Free energy of a spin-1 Heisenberg cluster of five sites

Quantum spins a, b, c, d, e of size 1 have H = ΣJ S·S′ = a·b + b·c + b·d + b·e + 2 (c·d + c·e). With ħ and Boltzmann's constant 1, bound F = −T ln Z at T = 2.

Bounds are rounded outwards (lower ones down, upper ones up), and the gaps between them come from the printed numbers.

There are 3⁵ = 243 states. With X = S(S + 1) = 2, the means mₙ of Hⁿ over them are m₁ = 0, m₂ = ΣJ²XX′/3 = (4×2² + 2×4×2²)/3 = 16 and, with two triangles, bcd and bce, m₃ = (2/3)ΣΠ(JX) − ΣJ³XX′/6 = (2/3)(2×16) − 80/6 = 8. Exact integer traces give the next ones as 5696/9, 1640/3, 883792/27, 238952/9.

Adding angular momenta, b·(a + c + d + e) ≥ −5 and 2 c·(d + e) ≥ −6, so H ≥ −11. Parallel spins give the ceiling 8.

Z/243 is the mean over the spectrum of φ(x) = exp(−(1/2)x), whose derivatives alternate in sign. A Gauss, Radau or Lobatto rule replaces the spectrum by a few weighted nodes with the same first K moments. It fixes none, one or both of those two ends as nodes, and the others are the roots of an orthogonal polynomial. By Hermite's remainder it overestimates Z if it has a node at −11, and otherwise underestimates it.
K = 2: Radau gives (16/137) φ(−11) + (121/137) φ(16/11) ≈ 28.577 + 0.427, so F ≥ −17.721.
   Radau gives (4/5) φ(−2) + (1/5) φ(8) ≈ 2.175 + 0.004, so F ≤ −12.543.
K = 3: Lobatto gives (22/437) φ(−11) + 0.8024 φ(−7/9) + (221/1501) φ(8) ≈ 12.319 + 1.184 + 0.003, so F ≥ −16.193.
   Gauss, from the roots of 2x² − x − 32, gives 0.5312 φ((1 − √257)/4) + 0.4688 φ((1 + √257)/4) ≈ 3.477 + 0.056, so F ≤ −13.510.
K = 4: Radau, from the roots of 1989x² − 5609x − 25112, gives 0.024209 φ(−11) + 0.63302 φ(−2.4128) + 0.34277 φ(5.2328) ≈ 5.924 + 2.115 + 0.025, so F ≥ −15.161.
   Radau, from the roots of 99x² + 370x − 745, gives 0.3153 φ(−5.188) + 0.5866 φ(1.451) + (839/8551) φ(8) ≈ 4.220 + 0.284 + 0.002, so F ≤ −13.996.
K = 5: Lobatto, from the roots of 16119x² + 26361x − 147652, gives 0.011526 φ(−11) + 0.4219 φ(−3.953) + 0.4818 φ(2.317) + 0.08477 φ(8) ≈ 2.820 + 3.045 + 0.151 + 0.002, so F ≥ −14.576.
   Gauss, from the roots of 7551x³ − 2070x² − 297649x − 27288, gives 0.20437 φ(−6.0955) + 0.5944 φ(−0.09176) + 0.2012 φ(6.461) ≈ 4.306 + 0.622 + 0.008, so F ≤ −14.179.
K = 6: Radau, from the roots of x³ − 2.687098x² − 32.61391x + 26.85089, gives 0.00640886 φ(−11) + 0.2945176 φ(−4.967136) + 0.53738 φ(0.78720) + 0.1617 φ(6.867) ≈ 1.56820 + 3.52948 + 0.36253 + 0.00522, so F ≥ −14.384.
   Radau, from the roots of x³ + 4.8405x² − 20.303x − 42.102, gives 0.12547 φ(−6.8988) + 0.5000 φ(−1.647) + 0.3043 φ(3.705) + 0.07022 φ(8) ≈ 3.950 + 1.139 + 0.048 + 0.001, so F ≤ −14.259.

Twenty traces took 0.02 s. Gaps are relative to −T ln 243 − F, which is 3.31 at the last row's midpoint, and K = 11 is skipped.
K | F ≥ | F ≤ | gap
6 | −14.384 | −14.259 | 3.8%
7 | −14.316 | −14.283 | 1.0%
8 | −14.2997 | −14.2916 | 0.24%
9 | −14.2951 | −14.2934 | 0.051%
10 | −14.29420 | −14.29385 | 0.011%
12 | −14.2939518 | −14.2939423 | 0.00029%
13 | −14.2939450 | −14.2939438 | 3.6×10⁻⁵%
For the lower bound at K = 6, the bond-by-bond floor −16 gives −14.617, and the floor −9.01 from a certified diagonalization gives −14.329.

The susceptibility has χT = tr M²e^(−H/T)/Z, with M = ΣSᶻ. The same rules bound that trace, on the spectrum weighted by M², and it is divided by the opposite bound on Z. The mean of M² over all states is ΣX/3 = 10/3, that of M²H is (2/9)ΣJXX′ = 64/9, and higher powers of H give 208/3, 336, 254992/81, 1522096/81. With K = 12:
T | F ≥ | F ≤ | χT ≥ | χT ≤
8 | −44.915 | −44.914 | 2.573 | 2.574
4 | −23.826 | −23.825 | 2.048 | 2.049
2 | −14.294 | −14.293 | 1.437 | 1.438
1 | −10.675 | −10.669 | 0.91 | 0.94
1/2 | −9.82 | −9.57 | 0.40 | 1.48